A lower bound worked in full for FSC⁻, (4e, 3o)

The model geometry is Cs, with these bond lengths in Å: C–S 1.54; S–F 2.01. Angle: F–S–C 125°. H is the Coulomb Hamiltonian of 4 electrons in the 3 natural orbitals of a ¹A′ CASSCF/cc-pVDZ solution, with 14 inner orbitals (12 a′, 2 a″) kept full.

Orbitals (Cs labels; main atomic weights):
1 (a′): mixed; C 2s 64%, C 2p 14%
2 (a″): π(C–S); S 3p 70%, C 2p 28%
3 (a″): π*(C–S); C 2p 68%, S 3p 28%

With E_pq = Σ_σ a†_pσ a_qσ, and leaving out the constant energy of the nuclei and inner orbitals, H = Σ h_pq E_pq + ½ Σ (pq|rs)(E_pq E_rs − δ_qr E_ps). The integrals below, rounded to whole millihartrees (mEh), define this finite model, whose lower bounds say nothing about the continuum. Those not related to them by permutation symmetry are zero.
h₁₁ = −1560, h₂₂ = −1311, h₃₃ = −1134, h₂₃ = 112
(11|11) = 495, (22|22) = 423, (33|33) = 453, (11|22) = 346, (11|33) = 434, (22|33) = 397
(12|12) = 27, (13|13) = 73, (23|23) = 104
(11|23) = −85, (12|13) = −26, (22|23) = 22, (23|33) = −47

Enclose its lowest singlet energy E by a trial state and a certificate short enough to check.

Energy bounds are rounded outwards (lower ones down, upper ones up), and floors on eigenvalues are rounded down. Gaps come from the printed energies.

The determinant Φ with occupations |220⟩ has E₀ = 2h₁₁ + 2h₂₂ + (11|11) + (22|22) + 4(11|22) − 2(12|12) = −3494. These orthogonal functions have its spin:
E₃₂²Φ/2, with coupling to Φ (23|23) = 104, lies −2h₂₂ + 2h₃₃ − (22|22) + (33|33) − 4(11|22) + 4(11|33) + 2(12|12) − 2(13|13) = 644 above it
E₃₁²Φ/2, with coupling to Φ (13|13) = 73, lies −2h₁₁ + 2h₃₃ − (11|11) + (33|33) − 4(11|22) + 4(22|33) + 2(12|12) − 2(23|23) = 860 above it
On Φ and these, H − E₀ has the lower triangle [0; 104, 644; 73, 27, 860]. The coefficients 1, −0.15, −0.08 give E ≤ −3494 − 22.238/1.0289 ≤ −3515.61. Full CI, which is numerically exact, gives E ≤ −3515.622, so the correlation energy E₀ − E is 21.622 mEh.

On 4 electrons, H is a sum over pairs of K = (h + h′)/3 + v, where h and h′ act on the pair's two electrons and v is their repulsion. A singlet has on average 3 singlet and 3 triplet pairs. Each costs at least K's lowest eigenvalue for its spin (the D condition). The normalized pair 11 has 2×(−1560)/3 + 495 = −545.0, and 12 has (−1560 − 1311)/3 + 346 ± 27. Here are K's blocks, as rounded lower triangles, each with a floor on its eigenvalues that was proved by exact elimination.
Singlet 11, 22, 23, 33: [−545.0; 27.0, −451.0; −36.8, 83.9, −314.0; 73.0, 104.0, −13.7, −303.0] ≥ −571.3
Singlet 12, 13: [−584.0; −73.7, −391.0] ≥ −609.0
Triplet 12, 13: [−638.0; −21.7, −537.0] ≥ −642.5
Triplet 23: −522.0
So E ≥ −3×609.0 − 3×642.5 = −3754.5, a gap of 1105% of the correlation energy.

Holes give the Q condition. The full shell has the Fock elements F₁₁ = −1560 + 495 + 2×346 − 27 + 2×434 − 73 = 395, F₂₂ = −1311 + 423 + 2×346 − 27 + 2×397 − 104 = 467, F₃₃ = −1134 + 453 + 2×434 − 73 + 2×397 − 104 = 804 and F₂₃ = −57, and the energy tr(h + F) = −2339. Its 2 holes have −F for h and the same repulsion, and form one singlet pair.
Singlet 11, 22, 23, 33: [−295.00; 27.00, −511.00; −36.77, 111.72, −770.00; 73.00, 104.00, 14.14, −1155.00] ≥ −1176.63
Singlet 12, 13: [−489.00; −54.00, −692.00] ≥ −705.48
So E ≥ −2339 − 1176.63 = −3515.63, which is exact but for rounding, since any state of one pair is allowed.